Magnetization curves of an Ising model on the checkerboard lattice, with J₁, J₂, J₂′, J₃ and J₅′

The infinite checkerboard lattice consists of the integer points (x, y) with x + y odd, with metric R² = x² + y². Only symmetries that also keep the grid of points with x and y both even count. Each site has a spin σ = ±1, and H = Σ J σᵢσⱼ, counting each pair once, with couplings labelled by symmetry class.

class | R² | example | pairs per site
1 | 2 | (1,0) to (0,1) | 2
2 | 4 | (−1,0) to (1,0) | 1
2′ | 4 | (0,1) to (2,1) | 1
3 | 8 | (−1,0) to (1,2) | 2
5′ | 16 | (0,1) to (4,1) | 1

Bound the least energy per site E₀ at each magnetization M from 0 to 1, for (J₁, J₂, J₂′, J₃, J₅′) = (5, 2, −3, 1, 1), (8, −4, 6, −1, 3), (8, 2, 4, 1, 1) and (4, 1, 1, 1, 1).

With spatial averages M = ⟨σ⟩ and C = ⟨σᵢσⱼ⟩, the energy per site is E = 2J₁C₁ + J₂C₂ + J₂′C₂′ + 2J₃C₃ + J₅′C₅′. An inequality that holds in every state of a small cluster can be averaged over all the cluster's symmetry images. That makes it a linear constraint on these moments in any configuration, periodic or not. Below, a, b, c, … are the values on a cluster's sites, in order, and brackets give the classes of their pairs. Coexisting domains of two structures attain the chord between their points (M, E). Kanamori's method proves a chord to be E₀ by writing E minus the chord as a sum of nonnegative terms.

For (5, 2, −3, 1, 1), E = 10C₁ + 2C₂ − 3C₂′ + 2C₃ + C₅′. A search of periodic cells suggests these structures, with moments (M, C₁, C₂, C₂′, C₃, C₅′):
I: σ = −1 only where x ≡ 0 mod 2 (2-site cell); (0, −1, 1, 1, 1, 1); E = −8
II: σ = −1 only where y ≡ 0, 2, 5 mod 8 (8-site cell); (1/4, −1/2, 1/2, 1/2, 0, 0); E = −11/2
III: σ = −1 only where y ≡ 1 mod 4 (4-site cell); (1/2, 0, 0, 1, 0, 1); E = −2
IV: σ = +1 everywhere; (1, 1, 1, 1, 1, 1); E = 12

On the pair a (1,0), b (0,1) [in class 1], L₁ = ⟨(1−a)(1−b)⟩ = 1 − 2M + C₁ ≥ 0.
On the right triangle a (−1,0), b (1,0), c (1,2) [ab in class 2; bc in 2′; ac in 3], ⟨(a−b+c)²⟩ = 3 − 2C₂ − 2C₂′ + 2C₃ ≥ 1, as the sum is odd, so L₂ = 1 − C₂ − C₂′ + C₃ ≥ 0.
On (−2,1), (0,1), (2,1) [ab, bc in 2′; ac in 5′], (a−b+c)² ≥ 1 gives L₃ = 1 − 2C₂′ + C₅′ ≥ 0.
On (0,−1), (1,0), (2,1) [ab, bc in 1; ac in 3], (a+b+c)² ≥ 1 gives L₄ = 1 + 2C₁ + C₃ ≥ 0.
On the square a (0,−1), b (−1,0), c (1,0), d (0,1) [ab, ac, bd, cd in 1; ad, bc in 2], ⟨(a+b+c+d−1)²⟩ = 5 − 8M + 8C₁ + 4C₂ ≥ 1, so L₅ = 1 − 2M + 2C₁ + C₂ ≥ 0.
Chord I–II is exact, as E − (10M − 8) = 2L₁ + L₂ + L₃ + L₄ + 3L₅ ≥ 0.
On a (0,−1), b (−2,1), c (0,1), d (2,1) [ac in 2; bc, cd in 2′; ab, ad in 3; bd in 5′], ⟨(a+b−c+d−1)²⟩ = 5 − 4M − 2C₂ − 4C₂′ + 4C₃ + 2C₅′ ≥ 1, so L₆ = 2 − 2M − C₂ − 2C₂′ + 2C₃ + C₅′ ≥ 0.
Chord II–III is exact, as E − (14M − 9) = 3L₁ + L₂ + (1/2)L₃ + (7/2)L₅ + (1/2)L₆ ≥ 0.
On (−1,0), (1,0) [in class 2], L₇ = ⟨(1−a)(1−b)⟩ = 1 − 2M + C₂ ≥ 0.
Chord III–IV is exact, as E − (28M − 16) = 10L₁ + L₆ + 3L₇ + (1 − C₂′) ≥ 0.

So in a field, with energy E − hM, M = 0 for 0 < h < 10, M = 1/4 for 10 < h < 14, M = 1/2 for 14 < h < 28 and M = 1 for h > 28. A linear program at fixed M also bounds E₀, starting from the range that the one-site moment leaves each term alone (Fréchet's inequalities). The table gives its bound at the M of I, II and III as larger clusters are admitted, and the worst gap there, relative to the 8 by which I beats a random arrangement with the same M, which has E = 0.

M | 0 | 1/4 | 1/2 | gap
each term alone (Fréchet) | −18 | −21/2 | −3 | 125%
plus L on ≤ 3 sites | −12 | −8 | −2 | 50%
plus L on ≤ 4 sites | −8 | −11/2 | −2 | 0

For (8, −4, 6, −1, 3), E = 16C₁ − 4C₂ + 6C₂′ − 2C₃ + 3C₅′. The candidates are:
I: M = 0, E = −13
V: σ = −1 only where y ≡ 0, 2 mod 6 (6-site cell); (1/3, −1/3, 1, 1/3, 1/3, 1/3); E = −7
VI: σ = −1 only where 4x + 3y ≡ 0, 2, 5, 8, 10, 16, 18 mod 24 (24-site cell); (5/12, −1/6, 5/6, 1/3, 1/3, −1/6); E = −31/6
VII: σ = −1 only at (0,1), (−1,4), (1,4), (3,4), with periods (6,0), (0,6) (18-site 3×3 cell); (5/9, 1/9, 7/9, 1/9, 1/9, 1/9); E = −5/9
VIII: σ = −1 only where y ≡ 0 mod 6 (6-site cell); (2/3, 1/3, 1, 1/3, 1/3, 1/3); E = 11/3
IV: M = 1, E = 19

On (1,0), (3,0), (0,1) [ac in 1; ab in 2; bc in a further class 4, with R² = 10], (a−b+c)² ≥ 1 gives 1 + C₁ − C₂ − C₄ ≥ 0. On (1,0), (3,0), (0,3) [ab in 2; ac in 4; bc in a further class 6, with R² = 18], (a−b+c)² ≥ 1 gives 1 − C₂ + C₄ − C₆ ≥ 0. On a (1,0), b (0,1), c (4,1), d (1,4) [ab in 1; ac, bd in 4; ad, bc in 5′; cd in 6], ⟨(a+b+c+d−1)²⟩ = 5 − 8M + 2C₁ + 4C₅′ + 4C₄ + 2C₆ ≥ 1, so 2 − 4M + C₁ + 2C₅′ + 2C₄ + C₆ ≥ 0. Adding these three with weights 3, 1 and 1 cancels C₄ and C₆ and leaves 6 − 4M + 4C₁ − 4C₂ + 2C₅′ ≥ 0, or L₈ = 3 − 2M + 2C₁ − 2C₂ + C₅′ ≥ 0.
On a (1,−2), b (0,−1), c (2,−1), d (−1,0), e (1,0), f (−2,1), g (0,1), k (2,1), l (−1,2), m (1,2), add these lines, whose means follow the arrows:
  −(b + c + d + l) − 2(a + e + f + g + k + m) → −16M
  2(ce + gl + km) + ab + ac + be + df + dg + ek + fl + gm → 14C₁
  −(bg + de) → −2C₂
  ae + bc + dl + em + fg + gk → 6C₂′
  −(cg + el) → −2C₃
  am + fk → 2C₅′
  ak + fm − (bl + cd) → 0, in class 4
  af − cl → 0, in class 6
Over 2¹⁰ states the least sum is −10, so L₉ = 5 − 8M + 7C₁ − C₂ + 3C₂′ − C₃ + C₅′ ≥ 0.
Chord I–V is exact, as E − (18M − 13) = L₈ + 2L₉ ≥ 0.
On a (−1,0), b (1,0), c (−2,1), d (0,1), e (2,1), f (1,2), add:
  −(a + b) − 2(c + d + e + f) → −10M
  2ac + ad + be + df + ef → 6C₁
  −2ab → −2C₂
  bf + cd + de → 3C₂′
  ce → C₅′
  cf − bc → 0, in class 4
Over 2⁶ states the least sum is −6, so L₁₀ = 6 − 10M + 6C₁ − 2C₂ + 3C₂′ + C₅′ ≥ 0.
On the sites of L₉, add:
  −(c + l) − 2(a + e + f + g + k + m) → −14M
  2km + ab + ac + ce + df + eg + ek + fl + gl + gm → 11C₁
  −(bg + de) → −2C₂
  ae + em + fg + gk → 4C₂′
  −(ad + bf) → −2C₃
  am + fk → 2C₅′
  ak + fm − (bl + cd) → 0, in class 4
Over 2¹⁰ states the least sum is −9, so L₁₁ = 9 − 14M + 11C₁ − 2C₂ + 4C₂′ − 2C₃ + 2C₅′ ≥ 0.
Chord V–VI is exact, as E − (22M − 43/3) = (1/3)L₁ + (1/3)L₈ + (2/3)L₁₀ + L₁₁ ≥ 0.
On (0,1), (4,1) [in class 5′], L₁₂ = ⟨(1−a)(1−b)⟩ = 1 − 2M + C₅′ ≥ 0.
On a (1,−2), b (−2,−1), c (0,−1), d (2,−1), e (1,0), f (−2,1), g (0,1), k (2,1), l (1,2), add:
  −3(b + c + d + f + g + k) − 6(a + e + l) → −36M
  4(ac + gl) + 3(ad + kl) + ce + de + eg + ek → 18C₁
  −2bf − 4dk − 6cg → −12C₂
  5(cd + gk) + 3(bc + fg) + 2(ae + el) → 20C₂′
  −2(bg + cf) − 4(ck + dg) → −12C₃
  2al + bd + fk → 4C₅′
  2(ab + fl) + be + ef − (ak + dl) − 2(ag + cl) → 0, in class 4
Over 2⁹ states the least sum is −26, so L₁₃ = 13 − 18M + 9C₁ − 6C₂ + 10C₂′ − 6C₃ + 2C₅′ ≥ 0.
On the sites of L₉, add:
  −(b + c + d + l) − 2(e + g + k + m) − 3(a + f) → −18M
  2km + ab + ac + df + eg + ek + fl + gm → 9C₁
  −(bg + de) − 2(ck + lm) → −6C₂
  ad + bf + cg + el → 4C₃
  am + fk → 2C₅′
  af − cl → 0, in class 6
Over 2¹⁰ states the least sum is −13, so L₁₄ = 13 − 18M + 9C₁ − 6C₂ + 4C₃ + 2C₅′ ≥ 0.
Chord VI–VII is exact, as E − ((166/5)M − 19) = (38/5)L₁ + (4/5)L₁₀ + (7/5)L₁₂ + (9/25)L₁₃ + (1/25)L₁₄ ≥ 0.
On (0,1), (2,1) [in class 2′], L₁₅ = ⟨(1−a)(1−b)⟩ = 1 − 2M + C₂′ ≥ 0.
Chord VII–VIII is exact, as E − (38M − 65/3) = 10L₁ + (5/3)L₁₂ + (7/15)L₁₃ + (1/5)L₁₄ + (4/3)L₁₅ ≥ 0.
On the sites of L₂, (b+c−a)² ≥ 1 gives L₁₆ = 1 − C₂ + C₂′ − C₃ ≥ 0.
Chord VIII–IV is exact, as E − (46M − 27) = 16L₁ + 3L₁₂ + 4L₁₅ + 2L₁₆ + 2(1 − C₂) ≥ 0.
So M = 0 for 0 < h < 18, M = 1/3 for 18 < h < 22, M = 5/12 for 22 < h < 166/5, M = 5/9 for 166/5 < h < 38, M = 2/3 for 38 < h < 46 and M = 1 for h > 46. At M = 0 the linear program's bound, with Fréchet's inequalities always kept, drops from −13 to −97/7 without L₈ and −99/7 without L₉. No other single L matters there.

For (8, 2, 4, 1, 1), E = 16C₁ + 2C₂ + 4C₂′ + 2C₃ + C₅′. The candidates are:
IX: σ = −1 only where 3x + y ≡ 1, 3 mod 8 (8-site cell); (0, −1/2, 0, 0, 0, −1); E = −9
X: σ = −1 only where y ≡ 0 mod 3 (6-site cell); (1/3, −1/3, 1/3, 1/3, −1/3, 1/3); E = −11/3
XI: σ = −1 only where 2x − y ≡ 0, 2 mod 7 (14-site cell); (3/7, −1/7, 1/7, 1/7, 1/7, −1/7); E = −9/7
XII: σ = −1 only where 3x + y ≡ 1 mod 8 (8-site cell); (1/2, 0, 0, 0, 1/2, 0); E = 1
XIII: σ = −1 only where 2x − y ≡ 0 mod 5 (10-site √5×√5 cell); (3/5, 1/5, 1/5, 1/5, 1/5, 1/5); E = 5
IV: M = 1, E = 25

On the square a (1,0), b (0,1), c (2,1), d (1,2) [ab, ac, bd, cd in 1; ad, bc in 2′], ⟨(a+b+c+d−1)²⟩ = 5 − 8M + 8C₁ + 4C₂′ ≥ 1, so L₁₇ = 1 − 2M + 2C₁ + C₂′ ≥ 0.
On a (0,−1), b (−1,0), c (1,0), d (−2,1), e (0,1), f (2,1), add:
  −(a + b + c + d + e + f) → −6M
  ab + ac + bd + be + ce + cf → 6C₁
  ae → C₂
  ad + af → 2C₃
  df → C₅′
Over 2⁶ states the least sum is −4, so L₁₈ = 4 − 6M + 6C₁ + C₂ + 2C₃ + C₅′ ≥ 0.
Chord IX–X is exact, as E − (16M − 9) = L₅ + 4L₁₇ + L₁₈ ≥ 0.
On a (0,−3), b (−1,−2), c (1,−2), d (−2,−1), e (0,−1), f (2,−1), g (−3,0), k (−1,0), l (1,0), m (3,0), o (−2,1), p (0,1), r (2,1), s (−1,2), t (1,2), u (0,3), add:
  −7(a + g + m + u) − 8(b + c + d + f + o + r + s + t) − 9(e + k + l + p) → −128M
  3(ab + ac + be + ce + dg + dk + ek + el + fl + fm + go + ko + kp + lp + lr + mr + ps + pt + su + tu) + 2(bd + cf + os + rt) → 68C₁
  2(bc + do + ep + fr + kl + st) + ae + gk + lm + pu → 16C₂
  bk + cl + de + ef + ks + lt + op + pr → 8C₂′
  2(ad + af + bg + cm + gs + mt + ou + ru) → 16C₃
  2(bs + ct + df + or) → 8C₅′
  ag + am + gu + mu − (br + co + dt + fs) → 0, in class 6
Over 2¹⁶ states the least sum is −60, so L₁₉ = 15 − 32M + 17C₁ + 4C₂ + 2C₂′ + 4C₃ + 2C₅′ ≥ 0.
Chord X–XI is exact, as E − (25M − 12) = (3/2)L₁ + 3L₁₇ + (1/2)L₁₉ ≥ 0.
On the centred square a (0,−1), b (2,−1), c (1,0), d (0,1), e (2,1) [ac, bc, cd, ce in 1; ad, be in 2; ab, de in 2′; ae, bd in 3], ⟨(a+b+c+d+e−2)²⟩ = 9 − 20M + 8C₁ + 4C₂ + 4C₂′ + 4C₃ ≥ 1, so L₂₀ = 2 − 5M + 2C₁ + C₂ + C₂′ + C₃ ≥ 0.
Chord XI–XII is exact, as E − (32M − 15) = 8L₁ + L₁₂ + 2L₁₇ + 2L₂₀ ≥ 0.
Chord XII–XIII is exact, as E − (40M − 19) = 12L₁ + L₁₂ + 2L₁₅ + 2L₂₀ ≥ 0.
On (−1,0), (1,2) [in class 3], L₂₁ = ⟨(1−a)(1−b)⟩ = 1 − 2M + C₃ ≥ 0.
Chord XIII–IV is exact, as E − (50M − 25) = 16L₁ + 2L₇ + L₁₂ + 4L₁₅ + 2L₂₁ ≥ 0.
So M = 0 for 0 < h < 16, M = 1/3 for 16 < h < 25, M = 3/7 for 25 < h < 32, M = 1/2 for 32 < h < 40, M = 3/5 for 40 < h < 50 and M = 1 for h > 50. At M = 0 the linear program's bound drops from −9 to −11 without L₅ and −181/17 without L₁₇. No other single L matters there.

For (4, 1, 1, 1, 1), E = 8C₁ + C₂ + C₂′ + 2C₃ + C₅′. The candidates are:
IX: M = 0, E = −5
X: M = 1/3, E = −7/3
XIV: σ = −1 only where 3x + 2y ≡ 0, 3, 7, 10, 14 mod 18 (18-site cell); (4/9, −1/9, 1/3, 1/9, 0, −1/9); E = −5/9
XV: σ = −1 only at (3,0), (−2,1), (0,1), (3,2), with periods (4,4), (4,−4) (16-site 2√2×2√2 cell); (1/2, 0, 0, 1/2, 0, 0); E = 1/2
XIII: M = 3/5, E = 13/5
IV: M = 1, E = 13

Chord IX–X is exact, as E − (8M − 5) = L₁₇ + L₁₈ ≥ 0.
On a cluster of 14 sites, optimized weights (not listed), checked on all 2¹⁴ states, give L₂₂ = 67 − 138M + 67C₁ + 8C₂ + 4C₂′ + 20C₃ + 12C₅′ ≥ 0.
Chord X–XIV is exact, as E − (16M − 23/3) = (13/12)L₁ + (1/3)L₁₇ + (1/3)L₂₀ + (1/12)L₂₂ ≥ 0.
On a (0,−1), b (1,0), c (−2,1), d (2,1), e (3,2), f (1,4), add:
  −(c + f) − 2(a + b + d + e) → −10M
  ab + bd + de → 3C₁
  ac + ad + be + ef → 4C₃
  bf + cd → 2C₅′
  ae − cf → 0, in class 6
Over 2⁶ states the least sum is −5, so L₂₃ = 5 − 10M + 3C₁ + 4C₃ + 2C₅′ ≥ 0.
Chord XIV–XV is exact, as E − (19M − 9) = (21/4)L₁ + (1/2)L₁₂ + L₂₀ + (1/4)L₂₃ ≥ 0.
Chord XV–XIII is exact, as E − (21M − 10) = 6L₁ + L₁₂ + L₂₀ + L₂₁ ≥ 0.
Chord XIII–IV is exact, as E − (26M − 13) = 8L₁ + L₇ + L₁₂ + L₁₅ + 2L₂₁ ≥ 0.
So M = 0 for 0 < h < 8, M = 1/3 for 8 < h < 16, M = 4/9 for 16 < h < 19, M = 1/2 for 19 < h < 21, M = 3/5 for 21 < h < 26 and M = 1 for h > 26. At M = 0 the linear program's bound drops from −5 to −92/17 without L₁₇. No other single L matters there.

The searches whose results were kept took 4 s.